Consistent marginals for the spin-1 XXZ two-leg ladder with a field along z

Each cell n ∈ ℤ has spins aₙ and bₙ of length 1 (ħ = 1), and

H = Σₙ [aˣₙaˣₙ₊₁ + aʸₙaʸₙ₊₁ + bˣₙbˣₙ₊₁ + bʸₙbʸₙ₊₁ + 2 (aᶻₙaᶻₙ₊₁ + bᶻₙbᶻₙ₊₁) − 0.25 (aˣₙbˣₙ + aʸₙbʸₙ) − 0.5 aᶻₙbᶻₙ − aᶻₙ − bᶻₙ].

Bound the ground-state energy per cell, e, by requiring a cluster's density matrix to look translation invariant.

Gaps and percentages come from the printed, rounded numbers, unless stated otherwise.

On the consecutive sites a₁, b₁, a₂, b₂, a₃ (written a₁…a₃), sharing each term equally among its copies gives

K = (1/2) (aˣ₁aˣ₂ + aʸ₁aʸ₂ + aˣ₂aˣ₃ + aʸ₂aʸ₃) + bˣ₁bˣ₂ + bʸ₁bʸ₂ + aᶻ₁aᶻ₂ + aᶻ₂aᶻ₃ + 2 bᶻ₁bᶻ₂ − (1/8) (aˣ₁bˣ₁ + aʸ₁bʸ₁ + aˣ₂bˣ₂ + aʸ₂bʸ₂) − (1/4) (aᶻ₁bᶻ₁ + aᶻ₂bᶻ₂) − (1/3) (aᶻ₁ + aᶻ₂ + aᶻ₃) − (1/2) (bᶻ₁ + bᶻ₂),

whose translates add up to H. The lowest sectors of K begin at −4.845 for total Sᶻ = −1 (45 states), −4.634 for 0 (51) and −5.512 for 1 (45). So e ≥ −5.512 (bounds are verified and rounded outwards). Averaged over translations, the true state has the same reduced density matrix (marginal) on a₁b₁a₂ and a₂b₂a₃, and minimizing ⟨K⟩ under that condition raises the bound to −5.137. To see what matters, each row below requires one more operator to have the same mean on all its copies in the cluster. Each was picked for its gain and simplicity, from up to 13 tried at that step. Any last rows that gained almost nothing are left out.

operator | copies' means in the previous optimal density matrix | e ≥ | part of the full gain so far | lost if only this row is dropped (from unrounded values)
aᶻₙ | 0.94, −0.88, 0.94 | −5.185 | 87% | 0.8%
(aᶻₙ)² | 0.940, 0.897, 0.936 | −5.157 | 95% | 7%
aᶻₙ(aᶻₙ₊₁)² | 0.011, −0.008 | −5.152 | 96% | 2%
aᶻₙbᶻₙ | 0.610, 0.583 | −5.147 | 97% | 1%

The multipliers of these conditions add terms that cancel between translates. Rounded, they give the certificate

K′ = 0.5 (aˣ₁aˣ₂ + aʸ₁aʸ₂) + 0.5 (aˣ₂aˣ₃ + aʸ₂aʸ₃) + bˣ₁bˣ₂ + bʸ₁bʸ₂ + aᶻ₁aᶻ₂ + aᶻ₂aᶻ₃ + 2 bᶻ₁bᶻ₂ − 0.125 (aˣ₁bˣ₁ + aʸ₁bʸ₁) − 0.125 (aˣ₂bˣ₂ + aʸ₂bʸ₂) + 0.14 aᶻ₁bᶻ₁ − 0.64 aᶻ₂bᶻ₂ − 0.58 aᶻ₁ − 0.42 aᶻ₃ − 0.5 bᶻ₁ − 0.5 bᶻ₂ + 0.62 (aᶻ₁)² − 1.28 (aᶻ₂)² + 0.66 (aᶻ₃)² + 0.52 aᶻ₁(aᶻ₂)² − 0.52 aᶻ₂(aᶻ₃)².

The lowest sectors of K′ begin at −5.144 for total Sᶻ = −1, −5.145 for 0 and −5.1481 for 1. So e ≥ −5.149. The last row's −5.147 uses the multipliers before rounding, and the full −5.137 uses all the conditions, in separate certificates.

Matrix-product states of bond dimension χ give e ≤ −4.643 (χ = 2), −4.788 (χ = 4) and −4.792 (χ = 8 to 32). The best product state found has −4.500, so the correlation energy is about 0.292. The table's three lower bounds impose no condition, equal means for the terms of H, and equal marginals. The gap from the third to −4.792 is given relative to the correlation energy.

best cluster tried of each length | states | no condition | terms of H | marginals | gap | time
a₁…b₂ | 81 | −5.574 | −5.574 | −5.574 | 268% | 0.4 s
a₁…a₃ | 243 | −5.512 | −5.170 | −5.137 | 118% | 0.3 s
a₁…b₃ | 729 | −5.608 | −4.842 | −4.807 | 5.1% | 1 s

Hence −4.807 ≤ e ≤ −4.792. The lower bound comes from the marginals on a₁…b₃, by a separate certificate that is not printed. On a₁…b₃, operators outside H close 70% of the gap left at −4.842.

uncertified mean (a selection) | optimum on 5 spins | on 6 | trial state
aˣₙaˣₙ₊₁ + aʸₙaʸₙ₊₁ | −0.418 | −0.334 | −0.299
bˣₙbˣₙ₊₁ + bʸₙbʸₙ₊₁ | −0.951 | −0.334 | −0.299
aᶻₙaᶻₙ₊₁ | −0.894 | −0.923 | −0.934
bᶻₙbᶻₙ₊₁ | −0.835 | −0.923 | −0.934
aˣₙbˣₙ + aʸₙbʸₙ | 0.036 | 0.015 | 0.011
aᶻₙbᶻₙ | 0.601 | 0.886 | 0.910
aᶻₙ | 0.0005 | 0.0001 | 0.000
bᶻₙ | 0.0002 | 0.0001 | 0.000

The optimum has entropy 1.03 bits on a₁…a₃ but 2.47 on a₁b₁a₂, a drop that no translation-invariant state can have. On a₁…b₃ the drop is 0.16 bits.